A ladder of bounds on the lowest ¹A₁, ³B₂ and ¹B₂ levels of He₃H⁵⁺ (centred triangle, R = 1.25 bohr)

Two electrons move in the continuum around fixed nuclei: He(2), He(3) and H form an equilateral triangle, at a distance R from He(1) at its centre, where R = 1.25. In atomic units Ĥ = h₁ + h₂ + 1/r₁₂, with h = −∇²/2 − 2/r_He(1) − 2/r_He(2) − 2/r_He(3) − 1/r_H. Energies omit the nuclear repulsion, 2/1.25 + 2·4/1.25 + 2·2/2.165 + 4/2.165 ≈ 11.695. The point group is C2v, with He(1) at (0, 0, 0.18), He(2) at (0, 1.08, −0.45), He(3) at (0, −1.08, −0.45) and H at (0, 0, 1.43). In each of the sectors ¹A₁ (totally symmetric), ³B₂ (transforming like y) and ¹B₂, the levels are E₀ ≤ E₁ ≤ …, with each multiplet counted once. Enclose E₀.

Bounds are rounded outwards (lower ones and ρ down, upper ones up). Percentage gaps come from the printed numbers.

The simplest bound unites the centres. With the hydrogen-like g_A = −∇²/2 − 7/r_A, h = (2/7)g_He(1) + (2/7)g_He(2) + (2/7)g_He(3) + (1/7)g_H, so dropping the repulsion and filling each g's shells gives at least −49 for singlets (1s²) and −30.625 for triplets (1s 2s). The states of h below −1.97 are counted by the eigenvalues above 1 of its Birman–Schwinger kernel. Expanding that in 1540 Sturmians, with a bound on the rest, shows that eigenvalue number 13 is at most 0.956, so there are only 12: 6×a₁ + 3×b₂ + 2×b₁ + a₂. Gaussian orbitals |i⟩ approximate those, and 2×b₁ + 4×a₁ + 2×b₂ + a₂ more allow for correlation. Bounds on their residuals prove h ≥ Σ eᵢ|i⟩⟨i| − 1.97(1 − P), where P projects on all 21. These are the main ones used below, with their radius about the centre of charge, their mean inverse distance from each kind of centre (which shows where they sit) and their e:

orbital | √⟨r²⟩ | ⟨1/r_He(1)⟩ | ⟨1/r_He(2)⟩ | ⟨1/r_H⟩ | e
1a₁ | 0.853 | 1.91 | 0.94 | 0.71 | −6.109
1b₂ | 1.30 | 0.86 | 1.34 | 0.49 | −4.838
2a₁ | 1.31 | 1.18 | 1.09 | 0.73 | −4.286
3a₁ | 1.59 | 1.00 | 0.67 | 1.01 | −3.340
2b₂ | 1.8 | 0.72 | 0.66 | 0.66 | −2.643
3b₂ | 2.5 | 0.52 | 0.56 | 0.38 | −2.160

¹A₁ has 10·11/2 (a₁⊗a₁) + 5·6/2 (b₂⊗b₂) + 4·5/2 (b₁⊗b₁) + 2·3/2 (a₂⊗a₂) = 83 configurations. ³B₂ has 10·5 (a₁⊗b₂) + 4·2 (b₁⊗a₂) = 58 configurations. ¹B₂ has 10·5 (a₁⊗b₂) + 4·2 (b₁⊗a₂) = 58 configurations. Without repulsion a configuration has its bare energy, the sum of its e. A state with an electron outside P is only known to lie above −6.109 − 1.97 = −8.079, a ceiling on every bound from these orbitals. Bazley's projection restores part of the repulsion: by Cauchy–Schwarz, 1/r₁₂ is at least the operator that is (Q r₁₂ Q)⁻¹ on a set Q of configurations and 0 elsewhere, so that replacement lowers every level.

Alone in Q, a configuration is lifted by 1/⟨r₁₂⟩, which is less than its true ⟨1/r₁₂⟩, while the others stay at their bare energies. The lowest few are:

sector | configuration | bare | ⟨r₁₂⟩ | bare + 1/⟨r₁₂⟩ | ⟨1/r₁₂⟩
¹A₁ | (1a₁)² | −6.109 − 6.109 = −12.218 | 1.091 | −11.30 | 1.23
¹A₁ | 1a₁ 2a₁ | −6.109 − 4.286 = −10.395 | 1.297 | −9.62 | 1.10
¹A₁ | (1b₂)² | −4.838 − 4.838 = −9.676 | 1.572 | −9.04 | 0.964
¹A₁ | 1a₁ 3a₁ | −6.109 − 3.340 = −9.449 | 1.595 | −8.82 | 0.900
³B₂ | 1a₁ 1b₂ | −6.109 − 4.838 = −10.947 | 1.663 | −10.35 | 0.685
³B₂ | 1b₂ 2a₁ | −4.838 − 4.286 = −9.124 | 1.976 | −8.62 | 0.583
³B₂ | 1a₁ 2b₂ | −6.109 − 2.643 = −8.752 | 1.836 | −8.21 | 0.637
³B₂ | 1a₁ 3b₂ | −6.109 − 2.160 = −8.269 | 2.505 | −7.87 | 0.478
¹B₂ | 1a₁ 1b₂ | −6.109 − 4.838 = −10.947 | 1.215 | −10.12 | 1.06
¹B₂ | 1b₂ 2a₁ | −4.838 − 4.286 = −9.124 | 1.327 | −8.37 | 1.09
¹B₂ | 1a₁ 2b₂ | −6.109 − 2.643 = −8.752 | 1.795 | −8.19 | 0.717
¹B₂ | 1a₁ 3b₂ | −6.109 − 2.160 = −8.269 | 2.485 | −7.87 | 0.542

With Q made of all configurations of the lowest orbitals (15 s in all), each sector's first two levels are bounded as follows:

orbitals | size of Q in ¹A₁ | E₀ ≥ | E₁ ≥ | size of Q in ³B₂ | E₀ ≥ | E₁ ≥ | size of Q in ¹B₂ | E₀ ≥ | E₁ ≥
1 | 1 | −11.302 | −10.395 | 0 | −10.947 | −9.124 | 0 | −10.947 | −9.124
2 | 2 | −11.282 | −10.395 | 1 | −10.346 | −9.124 | 1 | −10.124 | −9.124
3 | 4 | −11.257 | −9.585 | 2 | −10.337 | −8.752 | 2 | −10.104 | −8.752
4 | 7 | −11.229 | −9.582 | 3 | −10.322 | −8.752 | 3 | −10.104 | −8.752
6 | 12 | −11.220 | −9.579 | 4 | −10.322 | −8.752 | 4 | −10.097 | −8.752
9 | 20 | −11.217 | −9.572 | 11 | −10.319 | −8.594 | 11 | −10.088 | −8.332
12 | 31 | −11.212 | −9.549 | 20 | −10.310 | −8.581 | 20 | −10.067 | −8.323
16 | 53 | −11.187 | −9.534 | 35 | −10.298 | −8.569 | 35 | −10.048 | −8.313
21 | 83 | −11.168 | −9.498 | 58 | −10.294 | −8.562 | 58 | −10.031 | −8.296

For a normalized ψ of K symmetrized correlated Gaussians, λ = ⟨Ĥ⟩ is an upper bound and r = (Ĥ − λ)ψ is the residual. If λ < ρ ≤ E₁, then (Ĥ − E₀)(Ĥ − ρ) ≥ 0, which gives Temple's E₀ ≥ λ − ‖r‖²/(ρ − λ). Even with half its kinetic energy, h is certified to stay above −8.5. So with T the electrons' kinetic energy and any s > 0, Ĥ + c ≥ (T + s)/2 for c = 17 + s/2. Dividing the product by Ĥ + c discounts the residual's short wavelengths, and gives the weighted bound E₀ ≥ λ − μ(ρ + c)/(ρ − λ) for a certified μ ≥ 2⟨r|(T + s)⁻¹|r⟩. Both norms are rounded up far enough to cover the rounding of λ.

¹A₁ has ρ = −9.498, s = 2 and c = 18:

K | λ | ‖r‖² | μ | Temple's bound | weighted bound | seconds
4 | −11.014 | 8.30 | 0.203 | −16.49 | −12.153 | 0.3
8 | −11.075 | 6.60 | 0.0909 | −15.27 | −11.566 | 0.6
16 | −11.103 | 4.18 | 0.0230 | −13.71 | −11.225 | 1.1
32 | −11.1106 | 1.79 | 0.00447 | −12.23 | −11.1342 | 2.1
64 | −11.11217 | 0.834 | 0.000629 | −11.629 | −11.11549 | 6.5
128 | −11.112368 | 0.354 | 7.32×10⁻⁵ | −11.332 | −11.112754 | 23
256 | −11.1123910 | 0.133 | 7.76×10⁻⁶ | −11.1948 | −11.1124319 | 84

In the last row ρ − λ = 1.6143910, so the weighted bound subtracts 7.76×10⁻⁶·8.502/1.6143910 ≤ 0.0000409.

³B₂ has ρ = −8.562, s = 5 and c = 19.5:

K | λ | ‖r‖² | μ | Temple's bound | weighted bound | seconds
4 | −10.179 | 8.70 | 0.169 | −15.56 | −11.323 | 0.3
8 | −10.250 | 6.04 | 0.0547 | −13.83 | −10.605 | 0.8
16 | −10.2749 | 3.50 | 0.0134 | −12.32 | −10.3605 | 1.6
32 | −10.2799 | 1.77 | 0.00264 | −11.32 | −10.2968 | 3.1
64 | −10.28097 | 0.680 | 0.000307 | −10.677 | −10.28293 | 9.1
128 | −10.281086 | 0.293 | 4.07×10⁻⁵ | −10.452 | −10.281345 | 24
256 | −10.2811000 | 0.131 | 5.29×10⁻⁶ | −10.3574 | −10.2811337 | 86

In the last row ρ − λ = 1.7191000, so the weighted bound subtracts 5.29×10⁻⁶·10.938/1.7191000 ≤ 0.0000337.

¹B₂ has ρ = −8.296, s = 5 and c = 19.5:

K | λ | ‖r‖² | μ | Temple's bound | weighted bound | seconds
4 | −9.857 | 9.09 | 0.186 | −15.69 | −11.193 | 0.3
8 | −9.939 | 5.74 | 0.0626 | −13.44 | −10.366 | 0.7
16 | −9.966 | 3.63 | 0.0171 | −12.14 | −10.081 | 1.4
32 | −9.9728 | 2.11 | 0.00360 | −11.24 | −9.9969 | 3.1
64 | −9.97420 | 0.847 | 0.000566 | −10.479 | −9.97798 | 8.8
128 | −9.974405 | 0.345 | 6.05×10⁻⁵ | −10.180 | −9.974809 | 26
256 | −9.9744253 | 0.148 | 8.12×10⁻⁶ | −10.0627 | −9.9744796 | 89

In the last row ρ − λ = 1.6784253, so the weighted bound subtracts 8.12×10⁻⁶·11.204/1.6784253 ≤ 0.0000543.

Here are the lower bounds together. In brackets is each one's gap to the best upper bound, relative to the ionization energy (the ion's ground energy, from a separate trial function, less this level's upper bound: −6.108 + 11.112 = 5.004 for ¹A₁, −6.108 + 10.281 = 4.173 for ³B₂, −6.108 + 9.974 = 3.866 for ¹B₂).

method | ¹A₁ | ³B₂ | ¹B₂
united centres | −49 (757%) | −30.625 (488%) | −49 (1009%)
bare | −12.218 (22%) | −10.947 (16%) | −10.947 (25%)
Bazley, one configuration | −11.302 (3.8%) | −10.346 (1.6%) | −10.124 (3.9%)
Bazley, 21 orbitals | −11.168 (1.1%) | −10.294 (0.31%) | −10.031 (1.5%)
Temple | −11.1948 (1.6%) | −10.3574 (1.8%) | −10.0627 (2.3%)
weighted | −11.1124319 (0.00082%) | −10.2811337 (0.00081%) | −9.9744796 (0.0014%)
E₀ ∈ | [−11.1124319, −11.1123910] | [−10.2811337, −10.2811000] | [−9.9744796, −9.9744253]

³B₂ − ¹A₁ is in [0.8312573, 0.8313319], and the first row whose bound on ³B₂ proves that order is "bare". ¹B₂ − ¹A₁ is in [1.1379114, 1.1380066], and the first row whose bound on ¹B₂ proves that order is "bare". Adding at least 11.695 for the centres puts ¹A₁ above 0.582, at least 4.582 above separated ground-state He⁺ + He⁺ + He²⁺ + H⁺ (−2 − 2 = −4). Adding at least 11.695 for the centres puts ³B₂ above 1.413, at least 5.413 above separated ground-state He⁺ + He⁺ + He²⁺ + H⁺. The lowest triplet is ³B₂, as the same methods give ³A₁ ≥ −9.704, ³B₁ ≥ −8.753 and at least −8.079 in every other sector. The last trial functions have these means, which are not bounds (Σ runs over the electrons, and equivalent centres are averaged):

state | kinetic energy | r₁₂ | 1/r₁₂ | Σ1/r_He(1) | Σ1/r_He(2) | Σ1/r_H
¹A₁ | 3.827 | 1.29 | 0.994 | 3.371 | 1.957 | 1.362
³B₂ | 4.704 | 1.76 | 0.644 | 2.623 | 2.301 | 1.180
¹B₂ | 4.786 | 1.39 | 0.889 | 2.848 | 2.178 | 1.242